Raising a lower bound for paired electrons, a few operators at a time: 6 electrons in 7 orbitals of TiCl₄ with its Ti–Cl2, Ti–Cl3, Ti–Cl4 and Ti–Cl5 bonds stretched to 3.10 Å

TiCl₄, tetrahedral at the metal, with its Ti–Cl2, Ti–Cl3, Ti–Cl4 and Ti–Cl5 bonds stretched from 2.25 to 3.10 Å. We keep 6 electrons in 7 localized RHF/def2-SVP orbitals, and freeze the other 84. Filled in the mean field: 1 = σ(Ti–Cl3), 2 = σ(Ti–Cl4), 3 = σ(Ti–Cl5). Empty: 4 = σ*(Ti–Cl3), 5 = σ*(Ti–Cl4), 6 = σ*(Ti–Cl5), 7 = dx²−y²(Ti).

We keep only the states in which every orbital is empty or holds a pair (seniority zero), so that each orbital is a pseudospin. Let b_p remove the pair from orbital p, and n_p = b_p†b_p. Operators on different orbitals commute, b_p b_p = 0 and b_p b_p† = 1 − n_p. Then H = Σ ε_p n_p + Σ_(p<q) [V_pq n_p n_q + K_pq (b_p†b_q + b_q†b_p)], where ε is the energy of a pair, V the repulsion of two pairs and K the exchange integral. It is defined by these rounded values, in millihartree, and any others are zero.
ε1 = −2705, ε2 = −2705, ε3 = −2705, ε4 = −2740, ε5 = −2740, ε6 = −2740, ε7 = −2917
V12 = 655, V13 = 655, V14 = 1058, V15 = 894, V16 = 894, V17 = 1103, V23 = 655, V24 = 894, V25 = 1058, V26 = 894, V27 = 1103, V34 = 894, V35 = 894, V36 = 1058, V37 = 1103, V45 = 1294, V46 = 1294, V47 = 1719, V56 = 1294, V57 = 1719, V67 = 1719
K12 = 1, K13 = 1, K14 = 113, K15 = 5, K16 = 5, K17 = 5, K23 = 1, K24 = 5, K25 = 113, K26 = 5, K27 = 5, K34 = 5, K35 = 5, K36 = 113, K37 = 5, K45 = 17, K46 = 17, K47 = 14, K56 = 17, K57 = 14, K67 = 14

E₀ is the lowest energy of this H for 3 pairs. Leaving out states can only raise the energy, so a lower bound for this H is not one for the whole active space. ⟨H⟩ is linear in the moments, the expectation values of normal-ordered products. As H is real, we can take the state to be real, so that a product and its adjoint have the same moment. Minimizing ⟨H⟩ over all values of the moments that meet a chosen set of necessary conditions is a semidefinite program, and gives a lower bound (the moment or sum-of-squares hierarchy, or bootstrap).

The conditions that we impose are:
- Products of occupations have the moments of some probability distribution over determinants with 3 pairs. Any other moment has the box bounds ±0.5.
- The square O†O has ⟨O†O⟩ ≥ 0 for every real combination O of the operators in a chosen basis, so that their moment matrix ⟨A†B⟩ is positive semidefinite. The basis can hold products of b, b† and n on up to two orbitals. The matrix has a block for each change in the number of pairs: b (with nb), b† (with nb†), b†b (with 1, n and nn), bb and b†b†. A moment enters the program when it first appears in H or in a condition, so a larger basis can bring new unknowns. So we test a candidate on the known part of its matrix, leaving out the operators whose products with it are new moments.

This H is small enough to diagonalize, so we do that first. To make a trial state, we take the main kets of the exact lowest state, and optimize and round their amplitudes. This trial state, which we don't normalize, gives an upper bound. Its kets list the orbitals that hold a pair.
ψ = 20|1 2 3⟩ − 5|2 3 4⟩ − 5|1 3 5⟩ − 5|1 2 6⟩ + |3 4 5⟩ + |2 4 6⟩ + |1 5 6⟩
Its energy is U ≈ −6229.946, and its correlation energy, counted from its first ket, is 80. The orbitals hold 1.89, 1.89, 1.89, 0.11, 0.11, 0.11 and 0.00 electrons. By the gap we mean U minus the lower bound, and by a gain or loss a rise or fall of the lower bound. We also use E₀ to judge our progress and decide when to stop.

We start with these operators in the basis:
Block b†: b1†, b2†, b3†, b4†, b5†, b6†, b7†
The bound is then −6284.6.

At each step we look for single operators or small groups that would rule out the current minimizer, and shortlist them, mainly by cheap estimates that use ψ. We try each candidate by solving again, and keep the one that raises the bound most per operator. Those that we show or work through are picked afterwards: the winner, and a sample that favours large gains and violations. Choices are made before rounding, and ties or very near ties are broken arbitrarily. Gains, losses and computed bounds follow from the rounded gaps, so a very small gain or loss shows as zero. Moments, matrix entries, weights and other diagnostics are each rounded from unrounded values, so they can disagree in the last digits, or show as zero when small. Numbers are computed in floating point unless they are called proved. Proved bounds are rounded outwards, and the windows between them come from the printed numbers, as do percentages. By the minimizer we mean the optimal moments, taken near their analytic centre if they aren't unique.

The dual solution is a certificate: it writes ⟨H⟩ as the bound plus nonnegative terms, such as weighted squares. A term's slack is its value in ψ, so the slacks add up to the gap and show where the bound, or ψ, falls short. In a tight certificate, an operator's square can therefore have a large weight only if the operator nearly annihilates ψ. A certificate's split into squares isn't unique, so squares that we quote in different places can come from different splits. If a square averages to −v at the minimizer, forcing it up to zero should raise the bound by about kv²/2, where k is its stiffness. A new operator often gains more than that, since it allows other squares too. One extra solve gives the stiffness of every square: 1/k = gᵀ(∇²Φ)⁻¹g, where g is the gradient of that average with respect to the independent moments, and Φ = −μ Σ log det is the interior-point solver's barrier, summed over the blocks and scalar inequalities, at the central path's point with μ = gap/200. These estimates can be a poor guide, so we leave them out at steps where box bounds account for much of the gap, and out of a step's table, or its set of worked examples, if that has an estimate far above the gap.

Step 1. The gap is 54.7. We try 28 candidates, and show 9.
Terms with most slack, taking at most one from each block: the square of b4† + b5† + b6† + 0.84 b7† + … with weight 16 has 53.
(a) The minimizer has ⟨b4†b5⟩ = −0.35 (0.00 in ψ; coefficient 34 in ⟨H⟩, counting every term with this moment), ⟨b4†b6⟩ = −0.35 (0.00 in ψ; coefficient 34 in ⟨H⟩), ⟨b5†b6⟩ = −0.35 (0.00 in ψ; coefficient 34 in ⟨H⟩), ⟨n4⟩ = 0.05, ⟨n5⟩ = 0.05 and ⟨n6⟩ = 0.05. For O = b4 + b5 + b6,
⟨O†O⟩ = ⟨n4⟩ + ⟨n5⟩ + ⟨n6⟩ + 2⟨b4†b5⟩ + 2⟨b4†b6⟩ + 2⟨b5†b6⟩ = 0.05 + 0.05 + 0.05 − 0.70 − 0.70 − 0.70 = −1.95, against 0.17 in ψ.
Adding b4, b5 and b6 would give the enlarged matrix the lowest eigenvalue −0.65, whose eigenvector's square has stiffness 94, which suggests a gain of 20. They gain 12.3.
(b) The minimizer has ⟨n4n6⟩ = 0. For O = n4b6† + n6b4†,
⟨O†O⟩ = [⟨n4⟩ − ⟨n4n6⟩] + [⟨n6⟩ − ⟨n4n6⟩] + 2⟨b4†b6⟩ = 0.05 + 0.05 − 0.70 = −0.60, against 0.11 in ψ.
Adding n4b6† and n6b4† would bring in 10 new moments, and give eigenvalue −0.40 and stiffness 11, so we expect 0.9. They gain 0.0. The new minimizer satisfies this square mainly by moving ⟨b4†b6⟩ from −0.35 to −0.05.
(c) For O = b6†b4 + n6,
⟨O†O⟩ = [⟨n4⟩ − ⟨n4n6⟩] + ⟨n6⟩ + 2⟨b4†b6⟩ = 0.05 + 0.05 − 0.70 = −0.60, against 0.11 in ψ.
Adding b6†b4 and n6 would give eigenvalue −0.30 and stiffness 26, so we expect 1.2. They gain 0.0.
Gains from other candidates: b4, b6 and b7 → 9.3; n4b5† → 0.0; n4b6† → 0.0; n7b4† → 0.0; n5b7† → 0.0; n7b5† → 0.0.
We keep b4, b5 and b6.

In tables, O combines the new operators, and perhaps some already in the basis, so that its square has a negative average at the minimizer.

Step 2. The gap is 42.4. We try 25 candidates, and show 7.
The off-diagonal moments that lower the minimizer's energy most, relative to ψ, are ⟨b4†b7⟩ = −0.5 (0.00 in ψ; coefficient 28 in ⟨H⟩), ⟨b5†b7⟩ = −0.5 (0.00 in ψ; coefficient 28 in ⟨H⟩) and ⟨b6†b7⟩ = −0.5 (0.00 in ψ; coefficient 28 in ⟨H⟩).
The minimizer has ⟨b6†b7⟩ = −0.5 (0.00 in ψ; coefficient 28 in ⟨H⟩), ⟨n7⟩ = 0 and ⟨n6n7⟩ = 0. For O = n7b6† + 0.4 b7†,
⟨O†O⟩ = [⟨n7⟩ − ⟨n6n7⟩] + 0.16[1 − ⟨n7⟩] + 0.8⟨b6†b7⟩ = 0.00 + 0.16 − 0.40 = −0.24, against 0.16 in ψ.
Adding n7b6† would bring in 5 new moments, and constrain ⟨b6†b7⟩, whose box-bound term has slack 12.7. It gains 12.0.
Other candidates:
add | O | ⟨O†O⟩ | in ψ | gain
n4, b4†b7 | b4†b7 + 0.9 n4 | −0.86 | 0.046 | 12.6
n6, b6†b7 | b6†b7 + 0.9 n6 | −0.86 | 0.046 | 12.6
b7†b6, n7 | n7 + 0.9 b7†b6 | −0.86 | 0.046 | 12.6
b1 | b4 + 0.5 b5 + 0.5 b6 + 0.2 b1 | −0.039 | 0.030 | 0.8
b7 | b7 + 0.7 b4 + 0.7 b5 | −1.4 | 0.06 | 38.0
n5b7†, n7b5† | n7b5† + 0.9 n5b7† | −0.86 | 0.046 | 12.6
We keep b7.

Step 3. The gap is 4.42. We try 17 candidates, and show 3.
Slack in each block or other part of the certificate, leaving out any that rounds to zero: determinants 1.01, b 2.46, b† 0.95.
Terms with most slack: the square of b4 + b5 + b6 + 0.87 b7 with weight 15 has 2.5; the square of b1† + b2† + b3† + 0.27 b4† + … with weight 153 has 0.6.
(a) The minimizer has ⟨b4†b5⟩ = −0.029 (0.000 in ψ; coefficient 34 in ⟨H⟩), ⟨b4†b6⟩ = −0.029 (0.000 in ψ; coefficient 34 in ⟨H⟩), ⟨b5†b6⟩ = −0.029 (0.000 in ψ; coefficient 34 in ⟨H⟩), ⟨n1⟩ = 0.94, ⟨n4⟩ = 0.058, ⟨n5⟩ = 0.06, ⟨n6⟩ = 0.06, ⟨b1†b4⟩ = −0.233, ⟨b1†b5⟩ = 0.00 and ⟨b1†b6⟩ = 0.00. For O = b4 + 0.5 b5 + 0.5 b6 + 0.2 b1,
⟨O†O⟩ = ⟨n4⟩ + 0.25⟨n5⟩ + 0.25⟨n6⟩ + 0.04⟨n1⟩ + ⟨b4†b5⟩ + ⟨b4†b6⟩ + 0.4⟨b1†b4⟩ + 0.5⟨b5†b6⟩ + 0.2⟨b1†b5⟩ + 0.2⟨b1†b6⟩ = 0.126 (diagonal) − 0.166 (cross terms) = −0.040, against 0.030 in ψ.
Adding b1 would give eigenvalue −0.028 and stiffness 3600, so we expect 1.4. It gains 0.95.
(b) The minimizer has ⟨n2⟩ = 0.94, ⟨n5⟩ = 0.058, ⟨b2†b4⟩ = −0.002 and ⟨b2†b5⟩ = −0.233. For O = b5 + 0.4 b4 + 0.2 b2,
⟨O†O⟩ = ⟨n5⟩ + 0.16⟨n4⟩ + 0.04⟨n2⟩ + 0.8⟨b4†b5⟩ + 0.4⟨b2†b5⟩ + 0.16⟨b2†b4⟩ = 0.0580 + 0.0093 + 0.0376 − 0.0232 − 0.0932 − 0.0003 = −0.0118, against 0.011 in ψ.
Adding b2 would give eigenvalue −0.028 and stiffness 3600, so we expect 1.4. It gains 0.95.
Gains from other candidates: b3 → 0.95.
We keep b1. To see why b4 and b1 go together, note that b4|2 3 4⟩ = b1|1 2 3⟩. These kets have amplitudes −5 and 20 in ψ, so they cancel in b4 + 0.25 b1. Its square averages to 0.00039 in ψ, against 0.056 for b4 alone. The new certificate has b1 in the square of b4 + 0.97 b7 + 0.94 b5 + 0.25 b1 + …, with weight 16, and its cross terms with b1 supply 7.8 of the coefficient 10 of ⟨b1†b7⟩ in ⟨H⟩.

Step 4. The gap is 3.47. We try 17 candidates, and show 2.
(a) The minimizer has ⟨b5†b6⟩ = −0.058 (0.00 in ψ; coefficient 34 in ⟨H⟩), ⟨n2⟩ = 0.94, ⟨n5⟩ = 0.058, ⟨n6⟩ = 0.06, ⟨b2†b5⟩ = −0.23 and ⟨b2†b6⟩ = 0.00. For O = b5 + 0.6 b6 + 0.2 b2,
⟨O†O⟩ = ⟨n5⟩ + 0.36⟨n6⟩ + 0.04⟨n2⟩ + 1.2⟨b5†b6⟩ + 0.4⟨b2†b5⟩ + 0.24⟨b2†b6⟩ = 0.058 + 0.022 + 0.038 − 0.070 − 0.092 + 0.000 = −0.044, against 0.023 in ψ.
Adding b2 would give eigenvalue −0.033 and stiffness 10000, so we expect 5.4, except that a gain can't exceed the gap. It gains 1.59.
(b) The minimizer has ⟨n3⟩ = 0.94, ⟨n6⟩ = 0.058, ⟨b3†b5⟩ = 0.00 and ⟨b3†b6⟩ = −0.23. For O = b6 + 0.6 b5 + 0.2 b3,
⟨O†O⟩ = ⟨n6⟩ + 0.36⟨n5⟩ + 0.04⟨n3⟩ + 1.2⟨b5†b6⟩ + 0.4⟨b3†b6⟩ + 0.24⟨b3†b5⟩ = 0.058 + 0.021 + 0.038 − 0.070 − 0.092 + 0.000 = −0.045, against 0.023 in ψ.
Adding b3 would give eigenvalue −0.033 and stiffness 10000, so we expect 5.4, except that a gain can't exceed the gap. It gains 1.59.
We keep b2. Note that b5|1 3 5⟩ = b2|1 2 3⟩. These kets have amplitudes −5 and 20 in ψ, so they cancel in b5 + 0.25 b2. Its square averages to 0.00039 in ψ, against 0.056 for b5 alone. The new certificate has b2 in the square of b5 + 0.24 b2 + 0.12 b4 + 0.11 b7 + …, with weight 158, and its cross terms with b2 supply 76 of the coefficient 226 of ⟨b2†b5⟩ in ⟨H⟩.

Step 5. The gap is 1.876. We try 17 candidates, and show 4.
Off the diagonal, the energy is lowered most by ⟨b4†b6⟩ = −0.004 (0.000 in ψ; coefficient 34 in ⟨H⟩), ⟨b5†b6⟩ = −0.004 (0.000 in ψ; coefficient 34 in ⟨H⟩) and ⟨b3†b7⟩ = −0.010 (0.000 in ψ; coefficient 10 in ⟨H⟩).
add | lowest eigenvector of the enlarged matrix | eigenvalue −v | eigenvector's square in ψ | k | kv²/2 | gain
n3, b3†b6 | b3†b6 + 0.2 n3 | −0.00058 | 0.00034 | 85000 | 0.014 | 0.021
b6†b3, n6 | n6 + 0.2 b6†b3 | −0.00058 | 0.00034 | 86000 | 0.014 | 0.021
b3 | 0.7 b6 + 0.4 b4 + 0.4 b5 + 0.2 b3 + … | −0.010 | 0.0003 | 6900 | 0.35 | 0.323
n6b3† | 0.9 n6b3† + 0.4 b3† + 0.3 b6† | −0.00075 | 0.00058 | 39000 | 0.011 | 0.019
We keep b3. Note that b6|1 2 6⟩ = b3|1 2 3⟩. These kets have amplitudes −5 and 20 in ψ, so they cancel in b6 + 0.25 b3. Its square averages to 0.00039 in ψ, against 0.056 for b6 alone. The new certificate has b3 in the square of b6 + 0.24 b3 + 0.05 b4 + 0.05 b5 + …, with weight 469, and its cross terms with b3 supply all of the coefficient 226 of ⟨b3†b6⟩ in ⟨H⟩.

Step 6. The gap is 1.553. We try 24 candidates, and show 4.
Terms with most slack: 161⟨n1n5n6⟩ has 0.34; 161⟨n2n4n6⟩ has 0.34; 161⟨n3n4n5⟩ has 0.34.
Gains from some candidates: n2 and b2†b6 → 0.000; n3 and b3†b4 → 0.000; n1b5 → 0.000; n4b3† → 0.000.
A larger group can help where its members can't. So when progress is slow, we may also add many of a block's operators at once, and repeatedly drop those that the certificate needs least. Of the groups along the way that are small enough for one step (never over 14) and keep over 15% of the gain that the pruning starts with, we take the one that gains most per operator. Blocks that lack fewer than four operators are left out. A dash means that the operators added gain too little to be worth pruning, or that pruning left no such group. In blocks b†b, b and b† the pruning starts from only 40 of the missing operators.
block | missing operators | gain from all | group left by pruning | its gain | per operator
b†b | 71 | 1.196 | – | – | –
b | 42 | 1.195 | n1b4, n2b5, n3b1, n3b2, n3b4, n3b5, n3b6, n3b7 | 0.697 | 0.087
b† | 42 | 1.189 | n4b1†, n4b2†, n5b2†, n7b2†, n4b3†, n6b3†, n7b3†, n4b5†, n4b6† | 0.692 | 0.077
bb | 21 | 0.000 | – | – | –
b†b† | 21 | 0.000 | – | – | –
We keep n1b4, n2b5, n3b1, n3b2, n3b4, n3b5, n3b6 and n3b7.

With 15 operators added, the bound is −6230.802 and the gap is 0.856. We stop here to keep the program small.

Gains from completing one block: b†b → 0.499; b → 0.498; b† → 0.498; bb → 0.000; b†b† → 0.021.
Putting every allowed operator into the basis would leave a gap of 0.357.

A cheaper search takes the candidate with the highest score per operator at each step, without trying the others. Let −v be the lowest eigenvalue that the candidate's block would have at the minimizer, and s the average in ψ of that eigenvector's square. From the same start, each score picks up to 15 operators, and stops sooner if it finds no candidate that fits. These are its picks, and the gap after each:
By the violation v: b4, b5 and b6 → 42.4; b7 → 4.42; b1 → 3.47; b2 → 1.876; b3 → 1.553; n5b1† → 1.553; n5b1 → 1.192; n5b3† → 1.192; n5b3 → 0.840; n5b2 → 0.840; n5b2† → 0.839; n6b1† → 0.839; n6b1 → 0.544.
By the relative violation v/(v + s): n7b4† → 54.7; n7b5† → 53.0; n6b3† → 53.0; n4b7† → 52.7; n5b7† → 52.5; b2†b7 and n2n5 → 52.5; b3†b7 and n3n6 → 48.3; b4†b7 → 48.3; b1†b7 → 48.3; b5†b7 → 48.3; b6†b7 → 48.3; n1n4 → 48.3; b3†b4 → 45.0.
By their product v²/(v + s): b4, b5 and b6 → 42.4; b7 → 4.42; b1 → 3.47; b2 → 1.876; b3 → 1.553; the constant and b1†b5 → 1.553; b1†b6 → 1.552; b1†b7 → 1.552; b2†b6 → 1.552; b2†b7 → 1.552; b2†b4 → 1.552.
By the estimate kv²/2, capped at gap × v/(v + s): b4, b5 and b6 → 42.4; b7 → 4.42; b1 → 3.47; b2 → 1.876; b3 → 1.553; n1b5 → 1.553; n1b2 → 1.200; n1b2† → 1.192; n1b4† → 1.191; n1b5† → 1.191; b1†b2†, b1†b3† and b1†b5† → 1.191.
The search above, which also added many operators at once and pruned them, left 0.856 after 15 operators.

For a proof in whole numbers, we take the conditions that we chose, and leave out operators or split blocks wherever that loses little. We then search for whole numbers near their sum-of-squares certificate for 20⟨H⟩, by lattice reduction and simulated annealing, having found nothing good enough for 10⟨H⟩. Each Gram matrix Z below is given by its lower triangle. It is positive semidefinite, since in Gaussian elimination every pivot is positive, and so Σ Z_AB ⟨A†B⟩ ≥ 0.

n3b4: 21789
n3b5: 874 21427
b4: −12424 −544 12459
b5: −330 −12254 340 12233
b7: 0 0 280 280 9898
b6: 0 0 340 340 280 9493
n3b1: 4544 256 −2289 −95 0 0 970
n3b2: 165 4418 −131 −2185 0 0 52 940
b3: 0 0 100 100 100 2221 1 1 520
b1: −2255 −161 2260 102 100 102 −421 −40 28 416
b2: −34 −2233 100 2208 100 102 −12 −406 28 29 405
Pivots: 21789, 21392, 5375, 5221, 9869, 9444, 5.1, 4.3, 0.10, 0.18, 0.008

b2†: 250
b3†: −8 153
b5†: 52 0 11
b6†: −2 39 0 10
b1†: −9 −8 −2 −2 3
Pivots: 250, 153, 0.17, 0.06, 2.2

Subtract the averages of all these from 20⟨H⟩. For example, these coefficients of 20⟨H⟩ split as follows:
⟨b1†b2⟩: 40 = 58 (b) − 18 (b†)
⟨b1†b3⟩: 40 = 56 (b) − 16 (b†)
⟨b1†b4⟩: 4520 = 4520 (b)
⟨b2†b5⟩: 4520 = 4416 (b) + 104 (b†)
⟨b3†b6⟩: 4520 = 4442 (b) + 78 (b†)
The part of the remainder that has only occupations is −427 − 54513⟨n1⟩ − 54255⟨n2⟩ − 54467⟨n3⟩ − 67259⟨n4⟩ − 67022⟨n5⟩ − 64283⟨n6⟩ − 68238⟨n7⟩ + 13100⟨n1n2⟩ + 12972⟨n1n3⟩ + 21160⟨n1n4⟩ + 17880⟨n1n5⟩ + 17880⟨n1n6⟩ + 22060⟨n1n7⟩ + 12972⟨n2n3⟩ + 17880⟨n2n4⟩ + 21160⟨n2n5⟩ + 17880⟨n2n6⟩ + 22060⟨n2n7⟩ + 20939⟨n3n4⟩ + 20961⟨n3n5⟩ + 21160⟨n3n6⟩ + 22060⟨n3n7⟩ + 25880⟨n4n5⟩ + 25880⟨n4n6⟩ + 34380⟨n4n7⟩ + 25880⟨n5n6⟩ + 34380⟨n5n7⟩ + 34380⟨n6n7⟩.
Its lowest values on determinants are −124618 on n1n2n3, −124618 on n1n2n6, −124617 on n2n3n4, −124616 on n1n3n5, −124605 on n1n5n6 and −124584 on n2n4n6.
Every other moment cancels.
So E₀ ≥ −124618/20. The computed bound was −6230.802, so this shorter proof gives up 0.098.

With the trial state, we have proved −6230.900 ≤ E₀ ≤ −6229.945, a window of 0.955, or 1.2% of ψ's correlation energy. Our earlier diagonalization gave E₀ ≈ −6230.303, so the lower bound is off by 0.597 and the upper by 0.358.